Replacing the long-range repulsion in a C₁₂H₁₂ hydrocarbon with one square by a short-range lower bound

The molecule is C₁₂H₁₂, with the SMILES C=CC(=C)C=CC1=CC(C=C)=C1. Its 12 carbons, numbered in that order, have one π orbital each, and the 12 bonds are 1–2–3–4, 5–6–…–11, 3–5, 7–12 and 9–12. The Hamiltonian is H = −Σ tᵢⱼhᵢⱼ + U Σ nᵢ↑nᵢ↓ + Σ Vᵢⱼ(nᵢ − 1)(nⱼ − 1), where hᵢⱼ = Σσ (c†ᵢσ cⱼσ + h.c.) hops along a bond. The hopping tᵢⱼ is 2.6 eV on 1–2, 3–4, 5–6 and 10–11, 2.2 eV on 2–3, 3–5, 6–7 and 9–10, and 2.4 eV on the other bonds, with U = 11.13 eV. The geometry is idealized as flat, with bonds of 1.4 Å, regular rings, radial bonds from the rings and 120° angles in the chains; 1–2–3–5, 2–3–5–6, 3–5–6–7, 5–6–7–8 and 12–9–10–11 are trans. The last sum has each pair of atoms once. At r Å apart, Vᵢⱼ is the Mataga–Nishimoto form U/(1 + Ur/14.4) rounded to 0.01 eV, which at the shortest distances gives 5.35 eV at 1.40 Å, 4.40 eV at 1.98 Å and 3.87 eV at 2.425 Å.

E₀ is the lowest energy of this finite Pariser–Parr–Pople model with 12 π electrons. How much of the repulsion can a short-range model keep, while staying below it as an operator?

Bounds are rounded outwards (lower ones down, upper ones up), and the uniform repulsion W is rounded down. Errors come from the printed numbers.

Up to one-body terms the repulsion is ½Σᵢⱼ Vᵢⱼnᵢnⱼ, with Vᵢᵢ = U. Some of its rows are:
atom 1: 11.13, 5.35, 3.87, 3.52, 2.88, 2.34, 1.95, 1.65, 1.56, 1.36, 1.24, 1.79
atom 2: 5.35, 11.13, 5.35, 3.87, 3.87, 2.88, 2.34, 1.92, 1.82, 1.56, 1.39, 2.16
atom 3: 3.87, 5.35, 11.13, 5.35, 5.35, 3.87, 2.88, 2.29, 2.09, 1.74, 1.56, 2.49
atom 4: 3.52, 3.87, 5.35, 11.13, 3.87, 3.52, 2.62, 2.19, 1.93, 1.62, 1.49, 2.19
atom 5: 2.88, 3.87, 5.35, 3.87, 11.13, 5.35, 3.87, 2.83, 2.59, 2.09, 1.82, 3.28
atom 6: 2.34, 2.88, 3.87, 3.52, 5.35, 11.13, 5.35, 3.71, 3.08, 2.37, 2.09, 3.71

Put xᵢ = nᵢ − 1, so that Σxᵢ = 0; all eigenvalues below are on such neutral vectors. If V − W is positive semidefinite on them, dropping ½x·(V − W)x can only lower the energy. This is Onsager's argument, and it leaves the repulsion W and a one-body potential. The simpler model's ground state, tried in the full H, also gives an upper bound. A uniform on-site W can be as large as V's least eigenvalue, 4.571 eV, whose charge pattern is (0.04, −0.11, 0.23, −0.12, −0.24, 0.31, −0.49, 0.35, −0.45, 0.22, −0.11, 0.37). With W = 4.57 eV, the dropped term's mean in H's numerical ground state is spread over V's eigenvectors as follows.

eigenvalue v | ⟨x²⟩ along it | ½(v − 4.57)⟨x²⟩
4.571 | 0.4624 | 0.0002
4.747 | 0.5068 | 0.045
5.024 | 0.4379 | 0.099
5.522 | 0.4540 | 0.216
6.001 | 0.3790 | 0.271
6.505 | 0.3172 | 0.307
7.066 | 0.3163 | 0.395
7.592 | 0.1533 | 0.232
9.107 | 0.0890 | 0.202
12.155 | 0.0640 | 0.243
19.500 | 0.0231 | 0.172

A small semidefinite program then chooses, for each of three ranges, a W that is positive semidefinite on neutral vectors and makes that mean nearly least, and V − W ⪰ 0 is checked exactly after rounding. The longest-ranged W is not shown. The table has each entry where some W isn't 0.

atom or pair | V | W on-site | W up to one bond
1 | 11.13 | 5.10 | 6.33
2 | 11.13 | 5.56 | 5.78
3 | 11.13 | 2.83 | 6.80
4 | 11.13 | 6.81 | 7.69
5 | 11.13 | 5.74 | 5.17
6 | 11.13 | 4.25 | 5.46
7 | 11.13 | 4.14 | 6.33
8 | 11.13 | 4.71 | 6.05
9 | 11.13 | 4.14 | 5.24
10 | 11.13 | 4.26 | 7.17
11 | 11.13 | 6.62 | 8.14
12 | 11.13 | 4.81 | 6.15
1–2 | 5.35 | 0 | 0.54
2–3 | 5.35 | 0 | 0.96
3–4 | 5.35 | 0 | 1.53
3–5 | 5.35 | 0 | 0.88
5–6 | 5.35 | 0 | 0.06
6–7 | 5.35 | 0 | 0.86
7–8 | 5.35 | 0 | 0.81
7–12 | 5.35 | 0 | 0.86
8–9 | 5.35 | 0 | 0.35
9–10 | 5.35 | 0 | 0.76
9–12 | 5.35 | 0 | 0.36
10–11 | 5.35 | 0 | 2.04

Each interacting model's energy is certified by Barta's inequality in Lieb's cone of spin-reflection-positive states, in about 8.6 s. The best determinant found, which breaks spin symmetry with |n↑ − n↓| up to 0.72, gives −18.858 eV, which is 2.487 eV above the last row's upper bound. Errors are measured from that bound, as shares of this correlation energy.

W | largest eigenvalue of V − W | dropped term's mean in H's state | Σ⟨nᵢ↑nᵢ↓⟩ in the simpler model | E₀ ≥ | E₀ ≤ | lower bound's error
none (Hartree) | 19.50 | 9.501 | degenerate | −34.516 | – | 530%
uniform on-site | 14.93 | 2.182 | 1.88 | −23.807 | −21.002 | 99%
on-site | 14.70 | 1.718 | 1.81 | −23.301 | −21.043 | 79%
up to one bond | 11.51 | 0.671 | 1.69 | −22.068 | −21.283 | 29%
up to two bonds | 9.22 | 0.312 | 1.64 | −21.675 | −21.325 | 13%
all of V | 0.00 | 0.000 | 1.60 | −21.346 | −21.345 | –

Cutting V off in the fluctuations x, while keeping the one-body potential, isn't safe. Taking U alone or U and the bonds' Vᵢⱼ as W leaves least eigenvalues of −6.56 and −7.98 eV in V − W, and gives energies of about −14.916 and −21.517 eV, the first of which is above E₀.